Cutting a C₁₄H₁₄ non-Kekulé diradical with one hexagon into fragments: lower bounds in the Hubbard model

The molecule is C₁₄H₁₄, with the SMILES [CH2]C(=C)C(=C)c1cccc(C([CH2])=C)c1. Its 14 carbons, numbered in that order, have one π orbital each, and the 14 bonds are 1–2–3, 4–5, 6–7–…–12, 2–4, 4–6, 6–14, 10–14 and 11–13. The Hamiltonian is H = −t Σ hᵢⱼ + U Σ nᵢ↑nᵢ↓, where hᵢⱼ = Σσ (c†ᵢσ cⱼσ + h.c.) hops along a bond. Here t = 1 and U = 2, so energies are in units of t.

We bound E₀, the lowest energy of this finite lattice model with 14 π electrons, using interacting pieces of at most six atoms.

Bounds are rounded outwards (lower ones down, upper ones up), unless marked “about”. Gaps and percentages come from the printed numbers.

From above, the best determinant found, which breaks spin symmetry with |n↑ − n↓| up to 0.70, gives −10.535 and a matrix-product state of bond dimension 200 gives E₀ ≤ −11.345, with a hopping energy of −15.8. For a lower bound, put xᵢ = nᵢ − 1 and qᵢ = xᵢ²/2. Since Σxᵢ = 0, the on-site terms equal 2Σqᵢ. If H is cut into pieces, E₀ is at least the sum of their lowest eigenvalues, each taken over all electron numbers N and spins S (Anderson's bound).

Start with the hexagons with linking pieces. A linking piece is a bond that those rings miss, with its neighbours if that makes at most six. Each term is shared equally among those of the four pieces that contain it.

piece | how many | N, S | energy ≥
−(h₁₂ + h₂₃) − (1/2)(h₂₄ + h₄₅ + h₄₆) + 2(q₁ + q₃) + q₂ + q₄ + q₅ + (2/3)q₆ | 1 | 6, 0 | −3.07346
−(1/2)(h₂₄ + h₄₅ + h₄₆ + h₆₇ + h₆,₁₄) + q₂ + q₄ + q₅ + q₇ + (2/3)(q₆ + q₁₄) | 1 | 6, 0 | −2.10032
−(1/2)(h₆₇ + h₆,₁₄ + h₉,₁₀ + h₁₀,₁₄) − (h₇₈ + h₈₉) + (2/3)(q₆ + q₁₄) + q₇ + q₉ + q₁₀ + 2q₈ | 1 | 6, 0 | −3.94869
−(1/2)(h₉,₁₀ + h₁₀,₁₄) − (h₁₀,₁₁ + h₁₁,₁₂ + h₁₁,₁₃) + q₉ + q₁₀ + 2(q₁₁ + q₁₂ + q₁₃) + (2/3)q₁₄ | 1 | 6, 0 | −3.23446

So E₀ ≥ −3.07346 − 2.10032 − 3.94869 − 3.23446 = −12.35693. The pieces' ground states disagree: ⟨h₂₄⟩ is 0.49 in {1, 2, 3, 4, 5, 6} but 1.21 in {2, 4, 5, 6, 7, 14} (the symmetry-averaged trial state has 0.69), and ⟨q₉⟩ is 0.092 in {9, 10, 11, 12, 13, 14} but 0.197 in {6, 7, 8, 9, 10, 14} (the trial state has 0.181). Moving a little of a term to the piece where it contributes the higher energy raises the sum.

The next table tunes the shares, then adds a free-electron piece that spans the whole graph (its minimum is −Σ|one-electron levels|), and then lets overlapping pieces trade terms Sᵢ·Sⱼ, xᵢxⱼ and longer hops that cancel in the sum. A piece that lies inside a larger one is dropped.

pieces | how many | atoms in each | equal | tuned | free piece | trades | gap/hopping energy | seconds
bonds | 14 | 2 | −21.919 | −21.862 | −15.016 | −15.016 | 23% | 2.1
stars (an atom and its neighbours) | 9 | 3–4 | −13.192 | −12.188 | −12.178 | −12.117 | 4.9% | 1.9
connected triples | 19 | 3 | −15.195 | −14.351 | −13.319 | −13.294 | 12% | 3.7
hexagons with linking pieces | 4 | 6 | −12.357 | −11.797 | −11.795 | −11.705 | 2.3% | 17
connected sets of four | 27 | 4 | −15.451 | −12.088 | −12.084 | −11.872 | 3.3% | 19
bonds with all their neighbours | 9 | 4–6 | −13.291 | −11.927 | −11.926 | −11.612 | 1.7% | 19

For the bonds with all their neighbours, the three steps remove 70%, 0.1% and 16% of the equal shares' gap. Without the free piece, the tuned bonds do worse than simply dropping U, which gives about −16.81.

Here is a whole certificate on the hexagons with linking pieces, with the shares from the column “tuned” rounded. A piece's slack is its mean in the trial state less its bound.

piece | copies | N, S | energy ≥ | slack
−(h₁₂ + h₂₃) − 0.7h₂₄ − 0.4h₄₅ − 0.2h₄₆ + 2(q₁ + q₂ + q₃) + 0.8q₄ + 0.6q₅ − 0.1q₆ | 1 | 5, 1/2 or 7, 1/2 | −2.707 | 0.031
−0.3h₂₄ − 0.6(h₄₅ + h₆,₁₄) − 0.8h₄₆ − 0.5h₆₇ + 1.2q₄ + 1.4q₅ + 1.9q₆ + 0.2q₁₄ | 1 | 6, 0 | −2.351 | 0.153
−0.5(h₆₇ + h₉,₁₀ + h₁₀,₁₄) − 0.4h₆,₁₄ − (h₇₈ + h₈₉) + 0.2q₆ + 2(q₇ + q₈) + 2.1q₉ + 0.3q₁₀ + 1.6q₁₄ | 1 | 6, 0 | −3.492 | 0.188
−0.5(h₉,₁₀ + h₁₀,₁₄) − (h₁₀,₁₁ + h₁₁,₁₂ + h₁₁,₁₃) − 0.1q₉ + 1.7q₁₀ + 2(q₁₁ + q₁₂ + q₁₃) + 0.2q₁₄ | 1 | 6, 0 | −3.283 | 0.115

So E₀ ≥ −2.707 − 2.351 − 3.492 − 3.283 = −11.833. The slacks add up to 0.487, which is this certificate's gap up to rounding, and 39% of that lies in the piece on {6, 7, 8, 9, 10, 14}. The best entry in the table of all the cuts gives −11.612 ≤ E₀ ≤ −11.345.